Weighted clusters for the spin-1/2 Heisenberg model on the stacked star lattice, J = (1, 1, 1)

Spins 1/2 sit on the infinite stacked star lattice (identical layers directly above each other). Its 3D cell has six sites (A1 to A6), and A6(0,−1,0) is A6 shifted by (0,−1,0) cells. Each cell's 15 bonds form three symmetry classes:
class 1, J₁ = 1: A1–A2, A1–A3, A2–A3, A4–A5, A4–A6, A5–A6 (in a layer, making triangles)
class 2, J₂ = 1: A1–A6(0,−1,0), A2–A4, A3–A5(−1,0,0) (in a layer, making dimers)
class 3, J₃ = 1: A1–A1(0,0,1), A2–A2(0,0,1), A3–A3(0,0,1), A4–A4(0,0,1), A5–A5(0,0,1), A6–A6(0,0,1) (between layers, making chains)
H = Σ J Sᵢ·Sⱼ counts each bond once, with ħ = 1. Bound the ground-state energy per site, e.

Bounds are rounded outwards (lower ones down, upper ones up), and a tiny safety margin can shift even round values. Unless stated otherwise, gaps and percentages come from the printed numbers.

Let c₁, c₂, c₃ be the means of ⟨S·S⟩ over each class. Then e = c₁ + 0.5 c₂ + c₃. Adding angular momenta shows 2c₁ + c₂ + 2c₃ ≥ −7/4 on a five-arm star (A1, A2, A3, A1(0,0,1), A1(0,0,−1), A6(0,−1,0)). Multiplying by 0.5 gives e ≥ −0.8750.

Any state bounds e from above. These repeat a unit along the given cell vectors, perhaps with commuting or disjoint gates on top, so that interval arithmetic can evaluate them on the infinite lattice.
optimized unit | repeated by | e ≤
twelve unentangled spins | (1,0,0) (0,1,0) (0,0,2) | −0.5 + 10⁻⁶
twelve spins with 30 commuting gates exp(−iθSᶻSᶻ), one a bond, in local axes | (1,0,0) (0,1,0) (0,0,2) | −0.6376
two 12-site clusters | (1,0,0) (0,1,2) (0,0,4) | −0.6034
two 12-site clusters joined by six 4-site gates | (1,0,0) (0,1,2) (0,0,4) | −0.6601

For Anderson's cluster bound, spread one cell's total couplings, 6 for c₁, 3 for c₂ and 6 for c₃, over the matching terms in a cluster, to make an operator W. Averaged over its symmetry copies, ⟨W⟩ = 6e in the ground state, so e ≥ λ/6 for its lowest eigenvalue λ. The weights can be tuned, and other terms added with weights that cancel over equivalent places, since neither changes that average. These are six of 50 clusters tried with tuned weights, each the best trade-off of bound and simplicity in its size range, except IV, picked as a weaker contrast:
I, A1 with its five neighbours: A1, A6(0,−1,0), A2, A3, A1(0,0,1), A1(0,0,−1)
II, A1 with two of its five neighbours and six further sites: A1, A2, A3, A4, A5(−1,0,0), A2(0,0,1), A2(0,0,−1), A3(0,0,1), A3(0,0,−1)
III, A1 with four of its five neighbours and six further sites: A1, A2, A3, A1(0,0,1), A1(0,0,−1), A4, A5(−1,0,0), A2(0,0,1), A2(0,0,−1), A3(0,0,1), A3(0,0,−1)
IV, a square with eight of its twelve neighbours: A1, A1(0,0,1), A6(0,−1,1), A6(0,−1,0), A2, A3, A2(0,0,1), A3(0,0,1), A4(0,−1,0), A5(0,−1,0), A4(0,−1,1), A5(0,−1,1)
V, a class-2 bond with its eight neighbours and three further sites: A1, A6(0,−1,0), A1(0,0,1), A1(0,0,−1), A6(0,−1,1), A6(0,−1,−1), A2, A3, A4(0,−1,0), A5(0,−1,0), A4, A2(0,0,1), A2(0,0,−1)
VI, A1 with its five neighbours and ten further sites: A1, A6(0,−1,0), A2, A3, A1(0,0,1), A1(0,0,−1), A6(0,−1,1), A6(0,−1,−1), A1(0,0,2), A1(0,0,−2), A6(0,−1,2), A6(0,−1,−2), A2(0,0,1), A2(0,0,−1), A3(0,0,1), A3(0,0,−1)

The table has certified lower bounds on e, with the number of free weights in brackets. The gap is from a row's best bound to the best trial state's energy, relative to that energy's magnitude, 0.6601.
cluster | sites | bonds by class | equal weights | tuned weights | added pair terms | added four-site terms | gap | seconds
I | 6 | 3+1+2 | −0.8751 | −0.7654 (1) | none free | none free | 16% | <0.1
II | 9 | 5+2+4 | −0.8770 | −0.7567 (2) | −0.7563 (4) | −0.7556 (14) | 14% | 0.2
III | 11 | 9+2+6 | −0.8201 | −0.7567 (4) | −0.7556 (10) | −0.7518 (140) | 14% | 7
IV | 12 | 12+2+6 | −0.9935 | −0.8934 (2) | −0.8920 (3) | −0.8896 (12) | 35% | 0.8
V | 13 | 8+4+6 | −0.8327 | −0.7479 (10) | −0.7383 (32) | not run | 12% | 4
VI | 16 | 9+5+12 | −0.8229 | −0.7369 (9) | −0.7218 (30) | not run | 9.3% | 33
On VI, tuned weights close 53% of the gap from −0.8229 and added pair terms 9.3%. The 11 sites of III beat the 12 of IV by 0.1378.

Number the sites of VI from 1 to 16. Each row's terms share its weight evenly.
for | terms | equal weight | mean in a ground state of that W | tuned weight
c₁ | 1–3, 1–4 | 4/3 | −0.115 | 2.06
c₁ | 3–4 | 2/3 | −0.346 | 0.569
c₁ | 5–13, 5–15, 6–14, 6–16 | 8/3 | −0.061 | 2.725
c₁ | 13–15, 14–16 | 4/3 | −0.529 | 0.646
c₂ | 1–2 | 0.6 | −0.474 | 1.305
c₂ | 5–7, 6–8 | 1.2 | −0.473 | 1.666
c₂ | 9–11, 10–12 | 1.2 | −0.596 | 0.029
c₃ | 1–5, 1–6 | 1 | −0.302 | 3.622
c₃ | 2–7, 2–8 | 1 | −0.328 | 0.568
c₃ | 3–13, 3–14, 4–15, 4–16 | 2 | −0.383 | 0.244
c₃ | 5–9, 6–10 | 1 | −0.357 | 1.409
c₃ | 7–11, 8–12 | 1 | −0.366 | 0.157
Equal weights let c₁ be −0.529 on 13–15 but −0.061 on the equivalent 5–13. Tuning gives these two terms the weights 0.32 and 0.68, and both means become −0.187 in a mixture of the tuned W's lowest states. For total Sᶻ = 0, 1, 2, 3, 4, W's lowest levels are −4.4213, −4.4210, −4.3837, −4.3286, −4.2314, and no other sector goes below the least of them. With these rounded weights, interval Cholesky factorization proves W ≥ −4.4214, so e ≥ −0.7369.

That optimum still tells apart operators that the lattice makes equivalent. Added terms equalize the sets (a), (b) and (c) in turn, each the best of up to four tried, using nine of the 21 further free weights.
set | added terms | mean just before its turn | weight
(a) | S·S on 1–13, 1–14, 1–15, 1–16 | 0.117 | −0.58
(a) | S·S on 3–5, 3–6, 4–5, 4–6 | 0.128 | 0.69
(a) | S·S on 3–15, 3–16, 4–13, 4–14 | 0.050 | −1.05
(a) | S·S on 9–13, 9–15, 10–14, 10–16 | 0.140 | 0.94
(b) | S·S on 1–9, 1–10 | 0.193 | 0.12
(b) | S·S on 2–11, 2–12 | 0.212 | 0.2
(b) | S·S on 5–6 | 0.180 | −0.91
(b) | S·S on 7–8 | 0.212 | 0.37
(b) | S·S on 13–14, 15–16 | 0.219 | 0.22
(c) | S·S on 1–11, 1–12 | −0.165 | 0.32
(c) | S·S on 2–9, 2–10 | −0.217 | −0.21
(c) | S·S on 5–8, 6–7 | −0.186 | −0.11
The twelve earlier weights are now 2.2, 0.2, 3.18, 0.42, 1.2, 1.81, −0.01, 3.76, 0.41, −0.01, 1.77, 0.07. With this rounding, W ≥ −4.3434, so e ≥ −0.7239, a gain of 0.013. With unrounded weights, the three steps bring 70%, 22% and 8% of the gain. The table's −0.7218 comes from a separate certificate, with all 30 free weights tuned to seven decimals.

The best lower bound is the table's entry for VI with added pair terms, whose certificate isn't printed. So −0.7218 ≤ e ≤ −0.6601, which is 0.1601 to 0.2218 below the unentangled state's −0.5. Diagonalizing 18 sites with periods (1,0,0) (0,1,0) (0,0,3) gives an uncertified −0.6223, which the upper bound rules out for the infinite lattice.
uncertified mean | optimum of cluster VI | best trial state | difference × coefficient in e
c₁ | −0.1820 | −0.1553 | 0.0267
c₂ | −0.3817 | −0.3304 | 0.0257
c₃ | −0.3489 | −0.3397 | 0.0092
The last column adds up to 0.0616, which differs from cluster VI's gap of 0.0617 owing to rounding.

Retuning cluster V, without added terms, at other values of J₂ gives these bounds, beside its uncertified means:
J₂ | e ≥ | c₁ | c₂ | c₃
0.25 | −0.6447 | −0.19 | −0.17 | −0.43
0.5 | −0.6704 | −0.19 | −0.25 | −0.42
0.75 | −0.7055 | −0.18 | −0.31 | −0.41
1.25 | −0.7971 | −0.17 | −0.42 | −0.36
1.5 | −0.8524 | −0.16 | −0.46 | −0.34
2 | −0.9786 | −0.15 | −0.54 | −0.29
Used as a trial state at another J₂, the original ground state has energy e + (0.5 c₂)(J₂ − 1), which can't be below that row's bound. Since e ≤ −0.6601, J₂ = 2 gives c₂ ≥ (−0.9786 + 0.6601)/0.5 ≥ −0.637 and J₂ = 0.25 gives c₂ ≤ (−0.6447 + 0.6601)/(−0.375) ≤ −0.041.